A wire network of eight cells at flux 3/10 per square

· · · 1 ·
2 · · 1 ·
2 3 · 4 5
6 7 7 4 4
8 7 7 · ·

Equal digits mark the unit squares of one cell, and thin wires follow the cells' outlines. With f = 3/10 flux quanta per square, bound the lowest eigenvalue λ of (−i d/ds − a)², where a is the vector potential along a wire and junctions are Kirchhoff. In a superconductor, λ sets the Little–Parks shift of Tc.

Bounds are rounded outwards (lower ones down, upper ones up). Percentages come from the printed bounds.

From the picture's lower left corner, the junctions are at A(1, 3), B(3, 3), C(4, 3), D(0, 2), E(1, 2), F(2, 2), G(3, 2), H(5, 2), I(0, 1), J(1, 1), K(3, 1), L(1, 0). A ring of length P whose flux is δ from an integer costs at least (2πδ/P)². Share out each wire's kinetic energy among rings:

cells enclosed | wires | P | flux | level | share | share×level ≥
1 | BC BC′ | 6 | 3/5 | 4π²/225 | 1/3 | 0.0584
2 | AD AE DE | 6 | 3/5 | 4π²/225 | 1/3 | 0.0584
3 | AE AF EF | 4 | 3/10 | 9π²/400 | 1/6 | 0.0370
5 | CH CH′ | 4 | 3/10 | 9π²/400 | 1/6 | 0.0370
6 | DE DI EJ IJ | 4 | 3/10 | 9π²/400 | 1/6 | 0.0370
8 | IJ IL JL | 4 | 3/10 | 9π²/400 | 1/6 | 0.0370
1, 4 | BC′ BG CH′ GK HK | 12 | 3/2 | π²/144 | 1/2 | 0.0342
3, 7 | AE AF EJ FG GK JL KL | 10 | 3/2 | π²/100 | 1/6 | 0.0164
6, 7 | DE DI EF FG GK IJ JL KL | 10 | 3/2 | π²/100 | 1/6 | 0.0164
7, 8 | EF EJ FG GK IJ IL KL | 10 | 3/2 | π²/100 | 1/6 | 0.0164
4, 5, 7 | BC BG CH EF EJ FG HK JL KL | 14 | 12/5 | 4π²/1225 | 1/2 | 0.0161

No wire's shares may exceed 1 in all, and each wire collects share×level from every ring through it. The phase θ is for later.

wire | cells beside it | ℓ | θ = 2πf∫x dy | share used | cost per probability
AD | 2 | 4 | 3π/5 | 1/3 | 0.0584
AE | 2, 3 | 1 | −3π/5 | 2/3 | 0.0584 + 0.0370 + 0.0164 = 0.1118
AF | 3 | 2 | −6π/5 | 1/3 | 0.0370 + 0.0164 = 0.0534
BC | 1, 4 | 1 | 0 | 5/6 | 0.0584 + 0.0161 = 0.0745
BC′ | 1 | 5 | −6π/5 | 5/6 | 0.0584 + 0.0342 = 0.0926
BG | 4 | 1 | −9π/5 | 1 | 0.0342 + 0.0161 = 0.0503
CH | 5 | 2 | −3π | 2/3 | 0.0370 + 0.0161 = 0.0531
CH′ | 4, 5 | 2 | −12π/5 | 2/3 | 0.0370 + 0.0342 = 0.0712
DE | 2, 6 | 1 | 0 | 2/3 | 0.0584 + 0.0370 + 0.0164 = 0.1118
DI | 6 | 1 | 0 | 1/3 | 0.0370 + 0.0164 = 0.0534
EF | 3, 7 | 1 | 0 | 1 | 0.0370 + 0.0164 + 0.0164 + 0.0161 = 0.0859
EJ | 6, 7 | 1 | −3π/5 | 1 | 0.0370 + 0.0164 + 0.0164 + 0.0161 = 0.0859
FG | 7 | 1 | 0 | 1 | 0.0164 + 0.0164 + 0.0164 + 0.0161 = 0.0653
GK | 4, 7 | 1 | −9π/5 | 1 | 0.0342 + 0.0164 + 0.0164 + 0.0164 = 0.0834
HK | 4 | 3 | −3π | 1 | 0.0342 + 0.0161 = 0.0503
IJ | 6, 8 | 1 | 0 | 2/3 | 0.0370 + 0.0370 + 0.0164 + 0.0164 = 0.1068
IL | 8 | 2 | 0 | 1/3 | 0.0370 + 0.0164 = 0.0534
JL | 7, 8 | 1 | −3π/5 | 1 | 0.0370 + 0.0164 + 0.0164 + 0.0161 = 0.0859
KL | 7 | 3 | −9π/5 | 1 | 0.0164 + 0.0164 + 0.0164 + 0.0161 = 0.0653

The cheapest wire bounds the whole, so λ ≥ 0.0503, set by BG and HK. From above, London's trial state has constant modulus. If its phase winds (1, 1, 0, 1, 0, 0, 1, 0) times around the cells, its loop currents 2πj obey Kirchhoff's equations, with lengths as resistances and winding − flux as the source:

6j₁ − j₄ = 1 − 3/5
6j₂ − j₃ − j₆ = 1 − 3/5
−j₂ + 4j₃ − j₇ = −3/10
−j₁ + 8j₄ − 2j₅ − j₇ = 1 − 9/10
−2j₄ + 4j₅ = −3/10
−j₂ + 4j₆ − j₇ − j₈ = −3/10
−j₃ − j₄ − j₆ + 8j₇ − j₈ = 1 − 6/5
−j₆ − j₇ + 4j₈ = −3/10

Thus j ≈ (0.06548, 0.03409, −0.08279, −0.00711, −0.07856, −0.11266, −0.06526, −0.11948), and Σj×(right side) ≈ 0.1702. Times 4π², over the total length 34, this gives λ ≤ 0.1977. The windings (1, 1, 0, 1, 0, 0, 2, 0) give the next-lowest value, 0.2150.

Solving on each wire gives an exact count. The levels below k² number Σ⌊kℓ/π⌋ plus the negative pivots of the Hermitian matrix with diagonal Σ cot kℓ and off-diagonals −Σexp(iθ)/sin kℓ.

Here every kℓ is below π, so only the pivots count.

k | pivots, A to L | count
0.3705 | 3.76, 4.86, 3.64, 4.97, 7.29, 4.58, 4.13, 1.77, 4.37, 4.53, 0.379, 0.015 | 0
0.3706 | 3.75, 4.86, 3.63, 4.97, 7.28, 4.58, 4.13, 1.77, 4.37, 4.52, 0.376, −0.00036 | 1

The count gives 0.137270 ≤ λ ≤ 0.137345. The rings reach 37% of that upper bound, and London's exceeds it by 44%.

The three methods at this and other fields:

flux f | rings' bound, best shares | λ | London's bound | windings
1/16 | 0.0243 | 0.0431 to 0.0432 | 0.0455 | (0, 0, 0, 0, 0, 0, 0, 0)
1/8 | 0.0514 | 0.101 to 0.102 | 0.108 | (0, 0, 0, 0, 0, 0, 1, 0)
3/16 | 0.0503 | 0.113 to 0.114 | 0.139 | (0, 0, 0, 1, 0, 0, 1, 0)
1/4 | 0.0528 | 0.123 to 0.124 | 0.166 | (0, 1, 0, 1, 0, 0, 1, 0)
3/10 | 0.0536 | 0.137270 to 0.137345 | 0.198 | (1, 1, 0, 1, 0, 0, 1, 0)
3/8 | 0.0550 | 0.142 to 0.143 | 0.218 | (1, 1, 0, 1, 0, 0, 2, 0)
1/2 | 0.0391 | 0.119 to 0.120 | 0.274 | (1, 1, 0, 2, 0, 1, 2, 0)